Local energies for a lattice exciton on a wheel with seven spokes

The bonds ⟨ij⟩ are 1–2, 1–7, 1–8, 2–3, 2–8, 3–4, 3–8, 4–5, 4–8, 5–6, 5–8, 6–7, 6–8, 7–8. An electron hops with amplitude −t and a hole with −t′. They have energy U on the same site and V on bonded sites. Enclose the lowest eigenvalue E₀ for
  (a) t = 3; t′ = 4; U = −4; V = −2
  (b) t = 1; t′ = 4; U = −2; V = −2

Bounds are rounded outwards (lower ones down, upper ones up). Percentages come from the rounded numbers as printed.

(a) Let ψ depend on the particles' sites, in the order named. No off-diagonal element is positive, so by Perron–Frobenius some ground state is nonnegative and has every symmetry. Up to the site permutations (1 2 3 4 5 6 7) and (1 2)(3 7)(4 6), the amplitudes (with their weights) are ψ₁ on [1,1] (7), ψ₂ on [1,2] (14), ψ₃ on [1,3] (14), ψ₄ on [1,4] (14), ψ₅ on [1,8] (7), ψ₆ on [8,1] (7), ψ₇ on [8,8] (1). The weight w counts the configurations that share an amplitude. H is symmetric for the squared norm Σ wψ², and ⟨H⟩ = Σ wψ(Hψ)/Σ wψ². On the amplitudes, H acts as
  (Hψ)₁ = −4ψ₁ − 14ψ₂ − 4ψ₅ − 3ψ₆
  (Hψ)₂ = −7ψ₁ − 2ψ₂ − 7ψ₃ − 4ψ₅ − 3ψ₆
  (Hψ)₃ = −7ψ₂ − 7ψ₄ − 4ψ₅ − 3ψ₆
  (Hψ)₄ = −7ψ₃ − 7ψ₄ − 4ψ₅ − 3ψ₆
  (Hψ)₅ = −4ψ₁ − 8ψ₂ − 8ψ₃ − 8ψ₄ − 8ψ₅ − 3ψ₇
  (Hψ)₆ = −3ψ₁ − 6ψ₂ − 6ψ₃ − 6ψ₄ − 10ψ₆ − 4ψ₇
  (Hψ)₇ = −21ψ₅ − 28ψ₆ − 4ψ₇
The row sums are −25, −23, −21, −21, −39, −35, −53, so E₀ ≥ −53 (Gershgorin).

For any positive ψ, the lowest level is a weighted average of the entry-by-entry ratios Hψ/ψ, as the overlap of ψ with that nonnegative ground state shows. So the least ratio is a lower bound (Barta), while ⟨H⟩ is an upper bound. ψ = (1, 1, 1, 1, 2, 2, 4) gives Hψ = (−32, −30, −28, −28, −56, −57, −114), with ratios −32, −30, −28, −28, −28, −28.5, −28.5. The least gives E₀ ≥ −32, and ⟨H⟩ = (−224 − 420 − 392 − 392 − 784 − 798 − 456)/(7 + 14 + 14 + 14 + 28 + 28 + 16) = −3466/121 ≤ −28.6446.

ψ = (6, 6, 5, 5, 10, 10, 20) gives Hψ = (−178, −159, −147, −140, −292, −294, −570), with ratios of about −29.67, −26.5, −29.4, −28, −29.2, −29.4, −28.5. The least gives E₀ ≥ −89/3 ≥ −29.6667, and ⟨H⟩ = (−7476 − 13356 − 10290 − 9800 − 20440 − 20580 − 11400)/(252 + 504 + 350 + 350 + 700 + 700 + 400) ≤ −28.6676.

ψ = (27, 25, 23, 22, 45, 46, 90) gives Hψ = (−776, −718, −647, −633, −1298, −1321, −2593), with ratios of about −28.74, −28.72, −28.13, −28.77, −28.84, −28.72, −28.81. The least gives E₀ ≥ −1298/45 ≥ −28.8445, and ⟨H⟩ = (−146664 − 251300 − 208334 − 194964 − 408870 − 425362 − 233370)/(5103 + 8750 + 7406 + 6776 + 14175 + 14812 + 8100) ≤ −28.6978.

Hence −28.8445 ≤ E₀ ≤ −28.6978, a gap of 0.59% of the trial energy's depth below the best unsymmetrized configuration (at −4). Numerically (uncertified) E₀ ≈ −28.6994, so the lower bound has 99% of the slack.

(b) Now
  (Hψ)₁ = −2ψ₁ − 10ψ₂ − 4ψ₅ − ψ₆
  (Hψ)₂ = −5ψ₁ − 2ψ₂ − 5ψ₃ − 4ψ₅ − ψ₆
  (Hψ)₃ = −5ψ₂ − 5ψ₄ − 4ψ₅ − ψ₆
  (Hψ)₄ = −5ψ₃ − 5ψ₄ − 4ψ₅ − ψ₆
  (Hψ)₅ = −4ψ₁ − 8ψ₂ − 8ψ₃ − 8ψ₄ − 4ψ₅ − ψ₇
  (Hψ)₆ = −ψ₁ − 2ψ₂ − 2ψ₃ − 2ψ₄ − 10ψ₆ − 4ψ₇
  (Hψ)₇ = −7ψ₅ − 28ψ₆ − 2ψ₇
The row sums are −17, −17, −15, −15, −33, −21, −37, so E₀ ≥ −37.

ψ = (1, 1, 1, 1, 2, 2, 4) gives Hψ = (−22, −22, −20, −20, −40, −43, −78), with ratios −22, −22, −20, −20, −20, −21.5, −19.5. The least gives E₀ ≥ −22, and ⟨H⟩ = (−154 − 308 − 280 − 280 − 560 − 602 − 312)/(7 + 14 + 14 + 14 + 28 + 28 + 16) = −2496/121 ≤ −20.6280.

ψ = (6, 6, 5, 5, 10, 11, 20) gives Hψ = (−123, −118, −106, −101, −212, −228, −418), with ratios of about −20.5, −19.67, −21.2, −20.2, −21.2, −20.73, −20.9. The least gives E₀ ≥ −106/5 = −21.2, and ⟨H⟩ = (−5166 − 9912 − 7420 − 7070 − 14840 − 17556 − 8360)/(252 + 504 + 350 + 350 + 700 + 847 + 400) ≤ −20.6652.

ψ = (27, 26, 23, 22, 46, 49, 90) gives Hψ = (−547, −535, −473, −458, −950, −1019, −1874), with ratios of about −20.26, −20.58, −20.57, −20.82, −20.65, −20.80, −20.82. The least gives E₀ ≥ −937/45 ≥ −20.8223, and ⟨H⟩ = (−103383 − 194740 − 152306 − 141064 − 305900 − 349517 − 168660)/(5103 + 9464 + 7406 + 6776 + 14812 + 16807 + 8100) ≤ −20.6749.

Hence −20.8223 ≤ E₀ ≤ −20.6749, a gap of 0.79% of the trial energy's depth below the best unsymmetrized configuration (at −2). Numerically E₀ ≈ −20.6776, so the lower bound has 98% of the slack.